Local energies for Rydberg atoms with blockade on a graph of seven sites and ten bonds

The bonds ⟨ij⟩ are 1–2, 1–3, 2–4, 2–5, 3–6, 3–7, 4–5, 4–7, 5–6, 6–7. Each atom is 0 or 1 (excited, at energy δ), and bonded atoms are never both excited. Each allowed flip has amplitude −g. Enclose the lowest eigenvalue E₀ for
  (a) g = 1; δ = 4
  (b) g = 2 on sites 1, 2, 3 and 3 elsewhere; δ = 1 on sites 2, 3 and 4 elsewhere
  (c) g = 1; δ = 0

Bounds are rounded outwards (lower ones down, upper ones up). Percentages come from the rounded numbers as printed.

(a) No off-diagonal element is positive, so by Perron–Frobenius some ground state is nonnegative and has every symmetry. Up to the site permutations (4 5)(6 7) and (2 3)(4 6)(5 7), the amplitudes (with their weights) are ψ₁ on 0000000 (1), ψ₂ on 1000000 (1), ψ₃ on 0100000 (2), ψ₄ on 0001000 (4), ψ₅ on 1001000 (4), ψ₆ on 0110000 (1), ψ₇ on 0100010 (4), ψ₈ on 0001010 (2), ψ₉ on 1001010 (2). The weight w counts the configurations that share an amplitude. H is symmetric for the squared norm Σ wψ², and ⟨H⟩ = Σ wψ(Hψ)/Σ wψ². On the amplitudes, H acts as
  (Hψ)₁ = −ψ₂ − 2ψ₃ − 4ψ₄
  (Hψ)₂ = −ψ₁ + 4ψ₂ − 4ψ₅
  (Hψ)₃ = −ψ₁ + 4ψ₃ − ψ₆ − 2ψ₇
  (Hψ)₄ = −ψ₁ + 4ψ₄ − ψ₅ − ψ₇ − ψ₈
  (Hψ)₅ = −ψ₂ − ψ₄ + 8ψ₅ − ψ₉
  (Hψ)₆ = −2ψ₃ + 8ψ₆
  (Hψ)₇ = −ψ₃ − ψ₄ + 8ψ₇
  (Hψ)₈ = −2ψ₄ + 8ψ₈ − ψ₉
  (Hψ)₉ = −2ψ₅ − ψ₈ + 12ψ₉
The row sums are −7, −1, 0, 0, 5, 6, 6, 5, 9, so E₀ ≥ −7 (Gershgorin).

For any positive ψ, the lowest level is a weighted average of the entry-by-entry ratios Hψ/ψ, as the overlap of ψ with that nonnegative ground state shows. So the least ratio is a lower bound (Barta), while ⟨H⟩ is an upper bound. ψ = (6, 2, 2, 2, 1, 1, 1, 1, 1) gives Hψ = (−14, −2, −1, −1, 3, 4, 4, 3, 9), with ratios of about −2.33, −1, −0.5, −0.5, 3, 4, 4, 3, 9. The least gives E₀ ≥ −7/3 ≥ −2.3334, and ⟨H⟩ = (−84 − 4 − 4 − 8 + 12 + 4 + 16 + 6 + 18)/(36 + 4 + 8 + 16 + 4 + 1 + 4 + 2 + 2) = −4/7 ≤ −0.5714.

ψ = (18, 4, 4, 4, 1, 1, 1, 1, 1) gives Hψ = (−28, −6, −5, −5, −1, 0, 0, −1, 9), with ratios of about −1.56, −1.5, −1.25, −1.25, −1, 0, 0, −1, 9. The least gives E₀ ≥ −14/9 ≥ −1.5556, and ⟨H⟩ = (−504 − 24 − 40 − 80 − 4 − 2 + 18)/(324 + 16 + 32 + 64 + 4 + 1 + 4 + 2 + 2) = −636/449 ≤ −1.4164.

Hence −1.5556 ≤ E₀ ≤ −1.4164, a gap of 9.8% of the trial energy's depth below the best unsymmetrized configuration (at 0). Numerically (uncertified) E₀ ≈ −1.4621, so the lower bound has 67% of the slack.

(b) Now
  (Hψ)₁ = −2ψ₂ − 4ψ₃ − 12ψ₄
  (Hψ)₂ = −2ψ₁ + 4ψ₂ − 12ψ₅
  (Hψ)₃ = −2ψ₁ + ψ₃ − 2ψ₆ − 6ψ₇
  (Hψ)₄ = −3ψ₁ + 4ψ₄ − 2ψ₅ − 2ψ₇ − 3ψ₈
  (Hψ)₅ = −3ψ₂ − 2ψ₄ + 8ψ₅ − 3ψ₉
  (Hψ)₆ = −4ψ₃ + 2ψ₆
  (Hψ)₇ = −3ψ₃ − 2ψ₄ + 5ψ₇
  (Hψ)₈ = −6ψ₄ + 8ψ₈ − 2ψ₉
  (Hψ)₉ = −6ψ₅ − 2ψ₈ + 12ψ₉
The row sums are −18, −10, −9, −6, 0, −2, 0, 0, 4, so E₀ ≥ −18.

ψ = (5, 2, 2, 2, 1, 1, 1, 1, 1) gives Hψ = (−36, −14, −16, −14, −5, −6, −5, −6, 4), with ratios −7.2, −7, −8, −7, −5, −6, −5, −6, 4. The least gives E₀ ≥ −8, and ⟨H⟩ = (−180 − 28 − 64 − 112 − 20 − 6 − 20 − 12 + 8)/(25 + 4 + 8 + 16 + 4 + 1 + 4 + 2 + 2) = −217/33 ≤ −6.5757.

ψ = (16, 5, 8, 6, 2, 4, 3, 3, 1) gives Hψ = (−114, −36, −50, −43, −14, −24, −21, −14, −6), with ratios of about −7.125, −7.2, −6.25, −7.17, −7, −6, −7, −4.67, −6. The least gives E₀ ≥ −36/5 = −7.2, and ⟨H⟩ = (−1824 − 180 − 800 − 1032 − 112 − 96 − 252 − 84 − 12)/(256 + 25 + 128 + 144 + 16 + 16 + 36 + 18 + 2) = −4392/641 ≤ −6.8517.

Hence −7.2 ≤ E₀ ≤ −6.8517, a gap of 5.1% of the trial energy's depth below the best unsymmetrized configuration (at 0). Numerically E₀ ≈ −6.8827, so the lower bound has 91% of the slack.

(c) Now
  (Hψ)₁ = −ψ₂ − 2ψ₃ − 4ψ₄
  (Hψ)₂ = −ψ₁ − 4ψ₅
  (Hψ)₃ = −ψ₁ − ψ₆ − 2ψ₇
  (Hψ)₄ = −ψ₁ − ψ₅ − ψ₇ − ψ₈
  (Hψ)₅ = −ψ₂ − ψ₄ − ψ₉
  (Hψ)₆ = −2ψ₃
  (Hψ)₇ = −ψ₃ − ψ₄
  (Hψ)₈ = −2ψ₄ − ψ₉
  (Hψ)₉ = −2ψ₅ − ψ₈
The row sums are −7, −5, −4, −4, −3, −2, −2, −3, −3, so E₀ ≥ −7.

ψ = (5, 3, 3, 3, 2, 2, 2, 2, 2) gives Hψ = (−21, −13, −11, −11, −8, −6, −6, −8, −6), with ratios of about −4.2, −4.33, −3.67, −3.67, −4, −3, −3, −4, −3. The least gives E₀ ≥ −13/3 ≥ −4.3334, and ⟨H⟩ = (−105 − 39 − 66 − 132 − 64 − 12 − 48 − 32 − 24)/(25 + 9 + 18 + 36 + 16 + 4 + 16 + 8 + 8) = −261/70 ≤ −3.7285.

ψ = (15, 10, 7, 8, 6, 4, 4, 6, 5) gives Hψ = (−56, −39, −27, −31, −23, −14, −15, −21, −18), with ratios of about −3.73, −3.9, −3.86, −3.875, −3.83, −3.5, −3.75, −3.5, −3.6. The least gives E₀ ≥ −39/10 = −3.9, and ⟨H⟩ = (−840 − 390 − 378 − 992 − 552 − 56 − 240 − 252 − 180)/(225 + 100 + 98 + 256 + 144 + 16 + 64 + 72 + 50) = −776/205 ≤ −3.7853.

Hence −3.9 ≤ E₀ ≤ −3.7853, a gap of 3.0% of the trial energy's depth below the best unsymmetrized configuration (at 0). Numerically E₀ ≈ −3.7888, so the lower bound has 97% of the slack.